Lehmann's bounds on two ¹A′ levels of LiH₂³⁺ (triangle with sides R and 3R/2 at 60°, R = 1.25 bohr)

Two electrons move in the continuum around fixed nuclei: H(1) is a distance R from H(2) and Li is 3R/2 from it, at an angle of 60°, where R = 1.25. In atomic units Ĥ = h₁ + h₂ + 1/r₁₂, with h = −∇²/2 − 1/r_H(1) − 1/r_H(2) − 3/r_Li. Energies omit the nuclear repulsion, 1/1.25 + 3/1.654 + 3/1.875 ≈ 4.214. The point group is Cs, with H(1) at (1.07, 0, 0), H(2) at (0.56, −1.14, 0) and Li at (−0.54, 0.38, 0). In the sector ¹A′ (totally symmetric), the levels are E₀ ≤ E₁ ≤ …, with each multiplet counted once. Enclose the lowest few together.

Energy bounds are rounded outwards (lower ones and ρ down, upper ones up), and certified gaps are rounded up. The height above E₀ and its percentage come from the printed bounds.

The states of h below −1.04 are counted by the eigenvalues above 1 of its Birman–Schwinger kernel. Expanding that in 1518 Sturmians, with a bound on the rest, shows that eigenvalue number 14 is at most 0.961, so there are only 13: 9×a′ + 4×a″. Gaussian orbitals |i⟩ approximate those, and 4×a′ + 2×a″ more allow for correlation. Bounds on their residuals prove h ≥ Σ eᵢ|i⟩⟨i| − 1.04(1 − P), where P projects on all 19. These are the main ones used below, with their radius about the centre of charge, their mean inverse distance from each kind of centre (which shows where they sit) and their e:

orbital | √⟨r²⟩ | ⟨1/r_H(1)⟩ | ⟨1/r_H(2)⟩ | ⟨1/r_Li⟩ | e
1a′ | 0.854 | 0.62 | 0.55 | 2.98 | −5.653
2a′ | 1.31 | 1.21 | 1.09 | 0.78 | −3.025
3a′ | 1.57 | 0.75 | 0.72 | 0.75 | −2.278
4a′ | 2.1 | 0.42 | 0.38 | 0.82 | −1.871
5a′ | 2.0 | 0.61 | 0.81 | 0.68 | −1.623
6a′ | 2.1 | 0.73 | 0.59 | 0.62 | −1.527
7a′ | 2.9 | 0.50 | 0.47 | 0.44 | −1.313

Without repulsion a configuration has its bare energy, the sum of its e. A state with an electron outside P is only known to lie above −5.653 − 1.04 = −6.693, a ceiling on every bound from these orbitals. Bazley's projection restores part of the repulsion: by Cauchy–Schwarz, 1/r₁₂ is at least the operator that is (Q r₁₂ Q)⁻¹ on a set Q of configurations and 0 elsewhere, so that replacement lowers every level.

Alone in Q, a configuration is lifted by 1/⟨r₁₂⟩, which is less than its true ⟨1/r₁₂⟩, while the others stay at their bare energies. The lowest few are:

sector | configuration | bare | ⟨r₁₂⟩ | bare + 1/⟨r₁₂⟩ | ⟨1/r₁₂⟩
¹A′ | (1a′)² | −5.653 − 5.653 = −11.306 | 0.7363 | −9.95 | 1.86
¹A′ | 1a′ 2a′ | −5.653 − 3.025 = −8.678 | 1.666 | −8.08 | 0.782
¹A′ | 1a′ 3a′ | −5.653 − 2.278 = −7.931 | 1.626 | −7.32 | 0.788
¹A′ | 1a′ 4a′ | −5.653 − 1.871 = −7.524 | 1.772 | −6.96 | 0.789
¹A′ | 1a′ 5a′ | −5.653 − 1.623 = −7.276 | 2.119 | −6.80 | 0.680
¹A′ | 1a′ 6a′ | −5.653 − 1.527 = −7.180 | 2.104 | −6.70 | 0.627
¹A′ | 1a′ 7a′ | −5.653 − 1.313 = −6.966 | 2.916 | −6.62 | 0.430

That projection supplies a ρ ≤ Eₙ. Take the lowest n Ritz functions ψ of K correlated Gaussians, with upper bounds λ and residuals r = (Ĥ − λ)ψ. If their matrix of (Ĥ − x)(Ĥ − ρ) has k negative eigenvalues, then at least k levels lie between x and ρ, so Eₙ₋ₖ > x. That is Lehmann's bound. Even with half its kinetic energy, h is certified to stay above −10.9. So with T the electrons' kinetic energy and any s > 0, Ĥ + c ≥ (T + s)/2 for c = 21.8 + s/2. Dividing the product by Ĥ + c gives a weighted bound, in which (ρ + c)μ takes the place of ‖r‖² when x is near λ, for a certified μ ≥ 2⟨r|(T + s)⁻¹|r⟩. For comparison, "one by one" estimates the gap from applying that to single functions from the top down, each taking as its ρ the better of the result for the level above and Bazley's bound on it.

¹A′ has 13·14/2 (a′⊗a′) + 6·7/2 (a″⊗a″) = 112 configurations. With Q made from the lowest orbitals:

orbitals | size of Q | E₀ ≥ | E₁ ≥ | E₂ ≥
1 | 1 | −9.948 | −8.678 | −7.931
2 | 3 | −9.928 | −8.053 | −7.931
3 | 6 | −9.926 | −8.052 | −7.524
4 | 7 | −9.924 | −8.051 | −7.524
6 | 16 | −9.893 | −8.029 | −7.313
9 | 31 | −9.887 | −8.020 | −7.308
13 | 55 | −9.885 | −8.019 | −7.292
16 | 88 | −9.786 | −7.993 | −7.288
19 | 112 | −9.760 | −7.989 | −7.267

Take n = 2, ρ = −7.267, s = 5 and c = 24.3. In brackets is each Ritz value's gap to its weighted lower bound, with both rounded outwards:

K | λ₀ | λ₁ | seconds
8 | −9.532 (1.431) | −7.861 (2.502) | 0.2
16 | −9.593 (0.168) | −7.913 (1.075) | 0.3
32 | −9.601 (0.038) | −7.935 (0.268) | 0.7
64 | −9.6034 (0.0049) | −7.940 (0.038) | 2.1
128 | −9.60367 (0.00058) | −7.9407 (0.0046) | 7.2
256 | −9.60370 (0.00011) | −7.94085 (0.00068) | 27

At K = 256, the certified gaps compare with the estimates from the matrix's diagonal alone:

level | ‖r‖²/(ρ − λ) | unweighted gap | μ(ρ + c)/(ρ − λ) | weighted gap | one by one
E₀ | 0.596/2.33670 ≈ 0.26 | 0.26 | 1.42×10⁻⁵·17.033/2.33670 ≈ 0.00010 | 0.00011 | 0.00014
E₁ | 0.482/0.67385 ≈ 0.72 | 0.72 | 2.65×10⁻⁵·17.033/0.67385 ≈ 0.00067 | 0.00068 | 0.00067

level | leading configurations (uncertified) | best enclosure | height above E₀
E₀ | (1a′)² 96% | [−9.60381, −9.60370] | —
E₁ | 1a′ 2a′ 94% | [−7.94153, −7.94085] | [1.66217, 1.66296] (±0.024%)